Ground-state bootstrap of a loop of three Josephson junctions

Superconducting islands 1 and 2 and the ground, 0, are joined by the junctions 1–0, 1–2 (flux phase π/2) and 2–0 (area 0.75). A junction of the default area, 1, has capacitance C and Josephson energy 15, in units of e²/2C. A further capacitance 2C joins 2–0. H = 4nᵀc⁻¹n + V, where c is the capacitance matrix in units of C, nⱼ = −i ∂/∂φⱼ counts Cooper pairs, with no cut-off, and
  V = −15 cos φ₁ − 11.25 cos φ₂ + 15 sin(φ₁ − φ₂).
Bound the ground energy E₀ on both sides.

Bounds, including derived ones, are rounded outwards (lower ones down, upper ones up). Gaps and growth factors come from the printed numbers.

Here c = [2, −1; −1, 3.75], so the charging energy is (30n₁² + 16n₁n₂ + 16n₂²)/13. For an angle θ, write i[H, θ] = 2κm with [θ, m] = i, and V′ = i[m, V]. The stationarity of m sin tθ is the recursion 2κt⟨m cos tθ m⟩ = ⟨V′ sin tθ⟩ − ½κt³⟨cos tθ⟩. For instance, at t = 1:
  θ = φ₁: κ = 30/13, m = (15n₁ + 4n₂)/15, V′ = 15 sin φ₁ + 3 sin φ₂ + 11 cos(φ₁ − φ₂)
    ⟨m cos θ m⟩ = (195 − 30⟨cos φ₁⟩ + 143⟨sin φ₂⟩ − 195⟨cos 2φ₁⟩ − 39⟨cos(φ₁ + φ₂)⟩ + 39⟨cos(φ₁ − φ₂)⟩ + 143⟨sin(2φ₁ − φ₂)⟩)/120
  θ = φ₁ − φ₂: κ = 30/13, m = (11n₁ − 4n₂)/15, V′ = 11 sin φ₁ − 3 sin φ₂ + 15 cos(φ₁ − φ₂)
    ⟨m cos θ m⟩ = (39⟨cos φ₁⟩ + 143⟨cos φ₂⟩ − 30⟨cos(φ₁ − φ₂)⟩ − 143⟨cos(2φ₁ − φ₂)⟩ − 39⟨cos(φ₁ − 2φ₂)⟩ + 195⟨sin(2φ₁ − 2φ₂)⟩)/120
  θ = φ₂: κ = 16/13, m = 0.5n₁ + n₂, V′ = 7.5 sin φ₁ + 11.25 sin φ₂ − 7.5 cos(φ₁ − φ₂)
    ⟨m cos θ m⟩ = (585 − 390⟨sin φ₁⟩ − 64⟨cos φ₂⟩ − 390⟨cos(φ₁ + φ₂)⟩ + 390⟨cos(φ₁ − φ₂)⟩ − 585⟨cos 2φ₂⟩ + 390⟨sin(φ₁ − 2φ₂)⟩)/256

For a real periodic F, H is the local energy ε = (H exp F)/exp F plus a positive form in the operators ∂ⱼ − ∂ⱼF. Take
  F = 1.3 cos φ₁ + 1.3 cos φ₂ − 1.3 sin(φ₁ − φ₂)
  ∂₁F = −1.3 sin φ₁ − 1.3 cos(φ₁ − φ₂)
  ∂₂F = −1.3 sin φ₂ + 1.3 cos(φ₁ − φ₂)
  ε = −4.94 − 12 cos φ₁ + 1.04 sin φ₁ − 9.65 cos φ₂ − 2.86 sin φ₂ + 1.95 cos 2φ₁ + 1.04 cos(φ₁ + φ₂) − 1.04 cos(φ₁ − φ₂) + 12 sin(φ₁ − φ₂) + 1.04 cos 2φ₂ − 2.86 sin(2φ₁ − φ₂) − 1.04 sin(φ₁ − 2φ₂) − 1.95 cos(2φ₁ − 2φ₂)
A sum of squares proves ε ≥ −29.3, so E₀ ≥ −29.3. With more harmonics,
  F = 1.7 cos φ₁ + 1.75 cos φ₂ + 0.5 sin φ₂ − 0.08 cos 2φ₁ − 1.7 sin(φ₁ − φ₂) + 0.04 sin(2φ₁ − φ₂) + 0.08 cos(2φ₁ − 2φ₂)
  ε = (−285128 − 347760 cos φ₁ + 59500 sin φ₁ − 295625 cos φ₂ − 140614 sin φ₂ + 84375 cos 2φ₁ + 59500 cos(φ₁ + φ₂) + 31960 sin(φ₁ + φ₂) − 59500 cos(φ₁ − φ₂) + 347760 sin(φ₁ − φ₂) + 57658 cos 2φ₂ + 35000 sin 2φ₂ − 20400 cos 3φ₁ − 5600 cos(2φ₁ + φ₂) − 1600 sin(2φ₁ + φ₂) − 151750 sin(2φ₁ − φ₂) − 31960 cos(φ₁ − 2φ₂) − 59500 sin(φ₁ − 2φ₂) + 960 cos 4φ₁ + 23800 sin(3φ₁ − φ₂) − 84375 cos(2φ₁ − 2φ₂) − 832 sin(4φ₁ − φ₂) + 23800 cos(3φ₁ − 2φ₂) + 5600 cos(2φ₁ − 3φ₂) − 1600 sin(2φ₁ − 3φ₂) − 1616 cos(4φ₁ − 2φ₂) − 20400 sin(3φ₁ − 3φ₂) + 832 sin(4φ₁ − 3φ₂) + 960 cos(4φ₁ − 4φ₂))/32500
Now ε ≥ −28.05, so E₀ ≥ −28.05.

At level L, an operator O combines products of up to L of V's exponentials, and of up to L − 1 with one nⱼ. Every state has ⟨O†O⟩ ≥ 0, and the ground state is stationary and has ⟨O†[H, O]⟩ ≥ 0 too. The least and greatest ⟨H⟩ that they allow bound E₀, by exactly checked semidefinite duals. The gap is from the lower bound to the best trial energy, relative to the zero-point energy, E₀ − min V ≈ 8.03.

L | operators | lower, from ⟨O†O⟩ alone | lower | upper | gap | seconds
1 | 9 | −28.19 | −28.15 | none | 0.043 | 0.06
2 | 33 | −27.8074 | −27.80260 | −27.46 | 7.1×10⁻⁵ | 1

Trial states give E₀ ≤ −26.91 (a product state) and E₀ ≤ −27.80203 (all |nⱼ| ≤ 15). With constraints left out at level 2:

restriction | lower | distance from the best trial energy grows by
no exponential multiplies an nⱼ | −27.839 | ×65
only multiples of one term's angle | −27.8034 | ×2.4
⟨O†[H, O]⟩ ≥ 0 only at level 1, stationarity kept | −27.8068 | ×8.4
no new operator uses φ₁ | −27.8047 | ×4.7
no new operator uses φ₂ | −27.8051 | ×5.4

The constraints bound other means too. The last two columns are uncertified.

mean of | certified at level 2, with ⟨H⟩ ≤ the trial energy | an optimum of ⟨O†O⟩ ≥ 0 at level 1 | product state
cos φ₁ | [0.78317, 0.78325] | 0.78 | 0.80
sin(φ₁ − φ₂) | [−0.78325, −0.78317] | −0.78 | −0.72
cos φ₂ | [0.72777, 0.72785] | 0.73 | 0.75
n₁² | [1.20813, 1.20890] | 1.09 | 1.11
n₁n₂ | [−0.60454, −0.60399] | −0.54 | 0 within 10⁻⁴
cos(φ₁ − φ₂) | [0.39720, 0.39726] | 0.40 | 0.39
n₂² | [1.49223, 1.49303] | 1.35 | 1.39

With a flux phase of 0 on junction 1–2 instead, level 2 and a trial state put E₀ in [−32.62418, −32.62330], lower by at least 4.82. With a flux phase of π on junction 1–2 instead, level 2 and a trial state put E₀ in [−15.325, −15.286], higher by at least 12.4. The harmonic approximation min V + ½Σω, with min V ≈ −35.833 and ω ≈ 6.22, 10.36, gives −27.543, which is provably too high.